Boundary terms in a cluster bound for the extended Hubbard model on the kagome lattice at n = 5/6

Spin-½ electrons move on an infinite two-dimensional lattice with sites A, B and C in each cell. Each cell's bonds, with the far end's cell offset in brackets, are A–B, A–C, B–C, B–A(1,0), C–A(0,1), B–C(1,−1). Each site has four bonds.

  H = Σ_bonds [−t T_ij + V n_i n_j] + Σ_sites U d_i,

with T_ij = Σ_σ (c†_iσ c_jσ + h.c.), n_i = n_i↑ + n_i↓ and d_i = n_i↑ n_i↓. Here t = 1, V = 3 and U = 2. There are n = 5/6 electrons per site, or 5/2 per cell, and e is the ground-state energy per site.

Take the cluster A01 B01 C01 C10 A11, with sites numbered 1 to 5 in that order. Sites are named by position, so B10 is site B of cell (1,0). Which equalities between the means of equivalent operators raise its lower bound on e most, starting from equal weights?

Bounds are rounded outwards (lower ones down, upper ones up). Gaps and percentages come from the printed numbers.

Averaging a ground state over the lattice's symmetries keeps its energy and gives equivalent terms equal means. All sites are equivalent. So if a cluster operator h has the same total coefficient, for each type of term, as one cell of H − μ Σ n_i, then 3e − 2.5μ = ⟨h⟩, which is at least the lowest level λ of h over all sectors of particle number and Sᶻ. Each bound has its own best μ, and a cluster's means refer to a mixture of the lowest states of h with the right density. The cluster has the bonds 12 13 23 24 25 45. Equal weights give
  h = −(T_12 + T_13 + T_23 + T_24 + T_25 + T_45) + 1.2(d_1 + d_2 + d_3 + d_4 + d_5) + 3(n_1 n_2 + n_1 n_3 + n_2 n_3 + n_2 n_4 + n_2 n_5 + n_4 n_5) − μ[0.6(n_1 + n_2 + n_3 + n_4 + n_5)],
and e ≥ −0.0110 at μ ≈ 10.67. The largest sector has 100 states. Some of the means that should agree are (uncertified)
  d_1 0.340, d_2 0.004;
  T_12 0.433, T_13 1.738;
  n_1 n_2 0.079, n_1 n_3 0.433;
  n_1 1.016, n_2 0.103.

Upper bounds come from trial states. Uncorrelated sites, filled at random so as to minimize just the on-site terms, have energy 25/6. A Hartree–Fock state in a tripled cell (densities that differ by up to 1.59 on equivalent sites) gives e ≤ 1.9732. Separate strips holding 8/9 of the bonds, in matrix-product states of bond dimension 120, give e ≤ 1.9464. A gap is the distance from a lower bound to 1.9464, relative to the energy 25/6 − 1.9464 ≈ 2.2203 gained over the uncorrelated sites.

If operators F and G are equivalent in the lattice, a multiple of F − G may be added to h, and the best one forces ⟨F⟩ = ⟨G⟩. Below, operators are averaged over the permutations generated by (4 5), (1 3) and (1 4)(3 5). We write S_i for the spin at i, P_ij = c†_i↑ c†_i↓ c_j↓ c_j↑ + h.c., X_ij = Σ_σ (c†_iσ c_jσ + h.c.) n_i,−σ, Y_ij = Σ_σ (c†_iσ c_jσ + h.c.)(n_i,−σ − n_j,−σ)², S_ij = ½ c†_i σ c_j + h.c. (σ being the Pauli matrices) and R_kij = c†_k↑ c†_k↓ (c_i↓ c_j↑ + c_j↓ c_i↑) + h.c. For the five types of operator whose means disagree most, among simple ones on up to three orbitals, imposing just the most violated relation gives
  Y_13 − Y_12, with mean 1.350: e ≥ 0.6114;
  T_13 − T_12, with mean 1.305: e ≥ 0.6373;
  n_1 − n_2, with mean 0.913: e ≥ 0.9985;
  X_13 − X_21, with mean 0.859: e ≥ 0.7888;
  P_13 − P_12, with mean 0.565: e ≥ 0.3027.
Each step below makes such trials and keeps the best, reoptimizing all coefficients. An arrow is a translation, and ~ another symmetry.
step | F | G | their sites | ⟨F⟩, ⟨G⟩ before | both after | lower bound | its rise as a share of the starting gap
1 | n_1 | n_2 | A01 ~ B01 | 1.016, 0.103 | 0.833 | 0.9985 | 52%
2 | T_13 | T_12 | A01 C01 ~ A01 B01 | 1.441, 0.911 | 0.929 | 1.2376 | 12%
3 | n_1 n_2 | n_1 n_3 | A01 B01 ~ A01 C01 | 0.550, 0.171 | 0.429 | 1.3872 | 7.6%
4 | n_2 d_1 | n_1 d_3 | B01 A01 ~ A01 C01 | 0.106, 0.077 | 0.099 | 1.4026 | 0.8%
5 | X_12 | X_21 | A01 B01 ~ B01 A01 | 0.413, 0.362 | 0.379 | 1.4144 | 0.6%
6 | n_2 T_13 | n_1 T_23 | B01 A01 C01 ~ A01 B01 C01 | 0.535, 0.477 | 0.496 | 1.4185 | 0.2%
7 | X_13 | X_21 | A01 C01 ~ B01 A01 | 0.387, 0.377 | 0.377 | 1.4207 | 0.1%
8 | d_1 | d_2 | A01 ~ B01 | 0.263, 0.252 | 0.256 | 1.4216 | 0.05%
9 | P_12 | P_13 | A01 B01 ~ A01 C01 | 0.114, 0.056 | 0.114 | 1.4238 | 0.1%
10 | R_123 | R_213 | A01 B01 C01 ~ B01 A01 C01 | 0.241, 0.228 | 0.236 | 1.4241 | 0.02%
11 | S_2·S_13 | S_1·S_23 | B01 A01 C01 ~ A01 B01 C01 | −0.131, −0.139 | −0.135 | 1.4250 | 0.05%
12 | n_2 S_1·S_3 | n_1 S_2·S_3 | B01 A01 C01 ~ A01 B01 C01 | −0.013, −0.017 | −0.017 | 1.4253 | 0.02%
13 | Y_13 | Y_12 | A01 C01 ~ A01 B01 | 0.568, 0.552 | 0.554 | 1.4256 | 0.02%

Steps 4, 5, 6, 7, 9, 10, 11, 12 and 13 bring in operators that h did not contain. Rounded to three decimals, the final certificate, at μ = 10.571, adds to h
  3.885(n_1 − n_2) + 1.203(T_13 − T_12) + 0.617(n_1 n_2 − n_1 n_3) + 2.384(n_2 d_1 − n_1 d_3) + 0.763(X_12 − X_21) + 0.485(n_2 T_13 − n_1 T_23) + 0.36(X_13 − X_21) + 0.339(d_1 − d_2) + 0.217(P_12 − P_13) + 0.311(R_123 − R_213) + 0.602(S_2·S_13 − S_1·S_23) + 0.878(n_2 S_1·S_3 − n_1 S_2·S_3) + 0.117(Y_13 − Y_12).
With 0, 1, 2, … electrons the lowest levels are about 0.00, −11.42, −22.150, −22.150, −22.151, −22.151, −22.152, −22.09, −22.153, −4.58, 14.57. The proved minimum gives e ≥ [−22.1530 + 10.571 × 2.5]/3 ≥ 1.4248. A separate certificate, not shown, has less rounded coefficients, and its own minimum over all particle numbers gives 1.4256.

Optimizing the weights of H's terms imposes 4 relations and gives 1.3912. Whole families add to that:
family | more relations | lower bound | share of that gap closed
+ n_i d_j | 2 | 1.4106 | 3.5%
+ X_ij | 2 | 1.4063 | 2.7%
+ d_i d_j | 1 | 1.4034 | 2.2%
+ P_ij | 1 | 1.3952 | 0.7%
+ R_kij | 1 | 1.3924 | 0.2%
+ n_k T_ij | 1 | 1.3921 | 0.2%
+ S_k·S_ij | 1 | 1.3916 | 0.1%
+ the families on up to two orbitals together | 8 | 1.4259 | 6.3%
+ the families on up to three orbitals together | 14 | 1.4296 | 6.9%
The single families' largest mismatches at the optimized weights are n_2 d_1 0.099 against n_1 d_3 0.073; X_13 0.419 against X_21 0.360; d_1 d_2 0.016 against d_1 d_3 0.00001; P_12 0.118 against P_13 0.054; R_123 0.243 against R_213 0.215; n_1 T_23 0.498 against n_2 T_13 0.468; S_2·S_13 −0.130 against S_1·S_23 −0.135.
The families n_k S_i·S_j, S_i·S_j, d_k S_i·S_j, d_k T_ij and Y_ij, with five relations in all, gain next to nothing alone and have no row. The last row took 0.2 s from a warm start, and the 13 chosen relations reach 99.7% of its gain over their starting point.

The gap 0.5168 of the best bound splits among the terms of H by the difference of their uncertified means:
term | coefficient per site | mean in the bound | in the best trial state | part of the gap
d_i | 2 | 0.252 | 0.268 | 0.032
T_ij | −2 | 0.866 | 0.624 | 0.484
n_i n_j | 6 | 0.4428 | 0.4430 | 0.001

Result: 1.4296 ≤ e ≤ 1.9464, a gap of 23%. The lower bound comes from adding the families on up to three orbitals together, by a separate certificate that is not shown. The best mean-field energy found, 1.9732, is too high by 0.0268 to 0.5436.